4 to 39 fermions held together by softened gravity

N identical fermions move in the three-dimensional continuum at zero total momentum, with H = Σpᵢ²/2m + Σv(rᵢⱼ) over all pairs and v(r) = −erf(r)/r. Units are ħ = m = 1. They have two spin states. Bound the bottom E of the spectrum when these hold 2 + 2, 4 + 3, 7 + 7 or 20 + 19 particles.

Bounds are rounded outwards (lower ones down, upper ones up), with each boson energy in the summary rounded up. Gaps come from the printed numbers.

Pairs. At zero total momentum H is the sum over pairs of ap² + v with a = 2/N (Hall–Post), so an even pair is above that operator's lowest even level, and an odd pair above its lowest odd one (0 if there is none). Even pairs outnumber odd ones by at most Σ(column − row) over the Young diagram whose columns are the spin populations.
Stars. H is also half the sum, over each choice of a central particle, of the others moving independently around it in ap² + v with a = 1/(N − 1) (Lévy-Leblond). They must fill its levels by Pauli's rule. Let Fₙ be the sum of the lowest n states; labels such as 1p count the levels within a partial wave. A spin state with n particles then contributes [(N − n)Fₙ + nFₙ₋₁]/2.
Upper bounds come from determinants of oscillator orbitals, the lowest being exp(−r²/2s), filled in the order x, y, z, xx, xy, xz, yy, …. With Q quanta, their internal kinetic energy is (Q + (3/2)(N − 1))/2s, and their potential energy is a sum of Talmi integrals Iₖ, the means of v in the densities r²ᵏ exp(−r²/2s). As v is concave in r², any tangent α + λr² lies above it, and that solvable problem bounds E from the same side (envelope theory).

N = 2 + 2. At a = 1/2 the even and odd levels are at least −0.3312 and −0.1228. The diagram gives 0, so at least 3 of the 6 pairs are odd, and E ≥ 3 × (−0.3312) + 3 × (−0.1228) ≥ −1.362. At a = 1/3 the lowest states are at or above −0.4140 (1s) and −0.1783 (1p ×3), so E ≥ 2 F₂ + 2 F₁ = 2 × (−0.5923) + 2 × (−0.4140) ≥ −2.013. The determinant has Q = 2 and ⟨H⟩ = 3.25/s + (11/4)I₀ + (5/2)I₁ + (3/4)I₂. At s = 3.61, I₀, I₁, … ≈ −0.3936, −0.2783, −0.2238, so ⟨H⟩ ≈ 0.9003 − 1.9460 and E ≤ −1.045. The tangent at r = 4.7 has α ≈ −0.31915 and λ ≈ 0.0048159, so E ≤ 6α + 6.5√(8λ) ≤ −0.639.

N = 4 + 3. At a = 2/7 the even and odd levels are at least −0.4462 and −0.2038. The diagram gives −6, so on average at least 13.5 of the 21 pairs are odd, and E ≥ 7.5 × (−0.4462) + 13.5 × (−0.2038) ≥ −6.098. At a = 1/6 the lowest states are at or above −0.5578 (1s) and −0.3087 (1p ×3), so E ≥ 1.5 F₄ + 4 F₃ + 1.5 F₂ = 1.5 × (−1.4839) + 4 × (−1.1752) + 1.5 × (−0.8665) ≥ −8.227. The determinant has Q = 5 and ⟨H⟩ = 7/s + 6I₀ + (25/2)I₁ + (5/2)I₂. At s = 1.79, I₀, I₁, … ≈ −0.52726, −0.38988, −0.31693, so ⟨H⟩ ≈ 3.911 − 8.829 and E ≤ −4.918. The tangent at r = 3.11 has α ≈ −0.48227 and λ ≈ 0.016618, so E ≤ 21α + 14√(14λ) ≤ −3.374.

N = 7 + 7. At a = 1/7 the even and odd levels are at least −0.5886 and −0.3421. The diagram gives −35, so at least 63 of the 91 pairs are odd, and E ≥ 28 × (−0.5886) + 63 × (−0.3421) ≥ −38.04. At a = 1/13 the lowest states are at or above −0.7031 (1s), −0.4812 (1p ×3), −0.3609 (2s) and −0.3128 (1d ×5), so E ≥ 7 F₇ + 7 F₆ = 7 × (−3.1332) + 7 × (−2.8204) ≥ −41.68. The determinant has Q = 18 and ⟨H⟩ = 18.75/s + (1129/64)I₀ + (821/16)I₁ − (113/32)I₂ + (329/16)I₃ + (321/64)I₄. At s = 1, I₀, I₁, … ≈ −0.6515, −0.5067, −0.4198, −0.3633, −0.3238, so ⟨H⟩ ≈ 18.75 − 45.10 and E ≤ −26.35. The tangent at r = 2.4 has α ≈ −0.62279 and λ ≈ 0.035835, so E ≤ 91α + 37.5√(28λ) ≤ −19.11.

N = 20 + 19. At a = 2/39 the even and odd levels are at least −0.7688 and −0.5699. The diagram gives −342, so on average at least 541.5 of the 741 pairs are odd, and E ≥ 199.5 × (−0.7688) + 541.5 × (−0.5699) ≥ −462.0. At a = 1/38 the lowest states are at or above −0.8594 (1s), −0.7007 (1p ×3), −0.5810 (2s), −0.5598 (1d ×5), −0.4705 (2p ×3) and −0.4375 (1f ×7), so E ≥ 9.5 F₂₀ + 20 F₁₉ + 9.5 F₁₈ = 9.5 × (−10.8155) + 20 × (−10.3780) + 9.5 × (−9.9405) ≥ −404.8. The determinant has Q = 87 and ⟨H⟩ = 72/s + ⟨V⟩. At s = 0.437, ⟨H⟩ ≈ 164.8 − 456.1 and E ≤ −291.3. The tangent at r = 1.69 has α ≈ −0.8402 and λ ≈ 0.09049, so E ≤ 741α + 144√(78λ) ≤ −240.0.

Summary. The first bound puts every pair in the even level. The gap is between the best lower bound and the upper one, relative to the size of the lower bound.
N | no Pauli rule | parity | stars | upper bound | gap
2 + 2 | −1.988 | −1.362 | −2.013 | −1.045 | 23% (parity)
4 + 3 | −9.371 | −6.098 | −8.227 | −4.918 | 19% (parity)
7 + 7 | −53.57 | −38.04 | −41.68 | −26.35 | 31% (parity)
20 + 19 | −569.7 | −462.0 | −404.8 | −291.3 | 28% (stars)
Subtracting the energy of a Gaussian state of as many bosons proves that antisymmetry costs at least −1.362 + 1.906 = 0.544 for N = 4, −6.098 + 9.181 = 3.083 for N = 7, −38.04 + 53.14 = 15.10 for N = 14 and −404.8 + 568.6 = 163.8 for N = 39.